Band bottom of a tetragonal array of quantum dots with space group P4

A particle in the infinite continuum has H = −∇²/(4π²) + V. The cell is spanned by perpendicular vectors of lengths 1, 1 and 0.8. With centres in fractional coordinates, V = −1 in balls of radius 0.09 centred at (1/8, 3/4, 1/8), (1/4, 1/8, 1/8), (3/4, 7/8, 1/8) and (7/8, 1/4, 1/8); V = −2 in a ball of radius 0.13 centred at (1/2, 1/2, 1/2); and V = 0 elsewhere. Bound its least energy E₀.

Bounds are rounded outwards (lower ones down, upper ones up), and each term in a sum's upper bound is rounded up. Percentage widths come from the printed numbers.

The balls fill f = 4×(4π/3)×0.09³/0.8 ≈ 0.01527 and (4π/3)×0.13³/0.8 ≈ 0.011503 of the cell. So ⟨V⟩ ≈ −0.03828, its variance is σ² ≈ 0.05982, and −2 ≤ E₀ ≤ −0.0382. Wave vectors are listed in the reciprocal basis, so exp(2πi G·r) is periodic for integers G = (h, j, l), and |G|² = h² + j² + 1.5625l². The ground state is periodic, and every wave but the constant has kinetic energy t = |G|² ≥ 1. Temple's bound fails, since 1 − 2 doesn't exceed ⟨V⟩. Capping all those t at 1 lowers H to 1 + V minus the projector on the constant. So E is a lower bound if 1 + V − E is positive, with harmonic mean at least 1. At E = −1.0229 that mean is 1/(0.01527/1.0229 + 0.011503/0.0229 + 0.973227/2.0229) ≈ 1.00166.

The Fourier coefficients are V(G) = Σ V f F S, where F = 3(sin x − x cos x)/x³ at x = 2π|G| × radius, and S is the mean of exp(−2πi G·r) over the centres. Let w sum |V(G)|² over a set of equivalent G, so that by Parseval the w total σ². Off the constant, H ≥ t − 2, so by the Schur complement any E below −1 with Σ w/(t − 2 − E) ≤ ⟨V⟩ − E is a lower bound. Try E = −1.0012, with F and w calculated from unrounded values:

G | count | t | x | F | S | w | w/(t − 0.9988) ≤
(1, 0, 0) | 4 | 1 | 0.57, 0.82 | 0.968, 0.935 | 0.354, −1 | 0.00106023 | 0.88353
(0, 0, 1) | 2 | 1.5625 | 0.71, 1.02 | 0.951, 0.900 | 0.707 − 0.707i, −1 | 0.000428 | 0.00076
(1, 1, 0) | 4 | 2 | 0.80, 1.16 | 0.937, 0.873 | 0, 1 | 0.001613 | 0.00162
(1, 0, 1) | 8 | 2.5625 | 0.91, 1.31 | 0.920, 0.839 | 0.25 − 0.25i, 1 | 0.004265 | 0.00273
(1, 1, 1) | 8 | 3.5625 | 1.07, 1.54 | 0.891, 0.782 | 0, −1 | 0.002587 | 0.00101
(2, 0, 0) | 4 | 4 | 1.13, 1.63 | 0.878, 0.757 | −0.5, 1 | 0.000460 | 0.00016
(2, 1, 0) | 4 | 5 | 1.26, 1.83 | 0.849, 0.704 | 0.146, −1 | 0.000817 | 0.00021
(1, 2, 0) | 4 | 5 | 1.26, 1.83 | 0.849, 0.704 | −0.854, −1 | 0.00297 | 0.00075

The remaining 0.04562, or 76% of σ², has t ≥ 5.5625 and adds at most 0.01000. The total, 0.90077, is under ⟨V⟩ − E ≥ 0.96292, so E₀ ≥ −1.0012, which beats −1.0229.

Now keep all waves below t = Λ, and write [g] for a function's matrix in them. Schur's bound subtracts ([V²] − [V]²)/(Λ − 2 − E) from [V]. Capping the kinetic energy at Λ replaces [V] by [1/(Λ + V − E)]⁻¹ − Λ + E, since a positive g is at least [1/g]⁻¹. Either way, E is a lower bound if t plus that matrix has no eigenvalue below E.

waves | Λ | Ritz (upper) | Schur | capped | width/(⟨V⟩ − E₀) | time
1 | 1 | −0.03 | −1.06 | −1.03 | 7949% | 4 ms
19 | 3.56 | −0.042 | −0.093 | −0.082 | 318% | 5 ms
47 | 6.25 | −0.046 | −0.063 | −0.060 | 111% | 8 ms
153 | 13 | −0.0495 | −0.0536 | −0.0532 | 29% | 55 ms
395 | 24.25 | −0.0507 | −0.0519 | −0.0519 | 9.5% | 0.6 s
1011 | 45 | −0.05086 | −0.05135 | −0.05134 | 3.8% | 9.0 s

So −0.05134 ≤ E₀ ≤ −0.05086. The table's percentages take ⟨V⟩ − E₀ as 0.01258. From 153 waves on, the width falls about as Λ^−1.6. The Ritz state has kinetic energy 0.019, and 1.7% and 2.6% of its weight in the two sets of balls, which fill 1.5% and 1.2%.

Second-order perturbation theory has Σw/t ≈ 0.00106 + 0.00027 + 0.00081 + 0.00166 + 0.00073 + 0.00012 + 0.00016 + 0.00059, plus at most 0.00821. Its energy, in [−0.0519, −0.0436], isn't placed on either side of E₀ by these bounds.

At other strengths:

V scaled by | ⟨V⟩ | capped, one wave | E₀ from 395 waves
−1 | 0.0383 | 0.0154 | [0.03124, 0.03172]
0.25 | −0.0096 | −0.0162 | [−0.01020, −0.01014]
1 | −0.0383 | −1.0229 | [−0.0519, −0.0507]
4 | −0.1531 | −7.0132 | [−1.84, −1.64]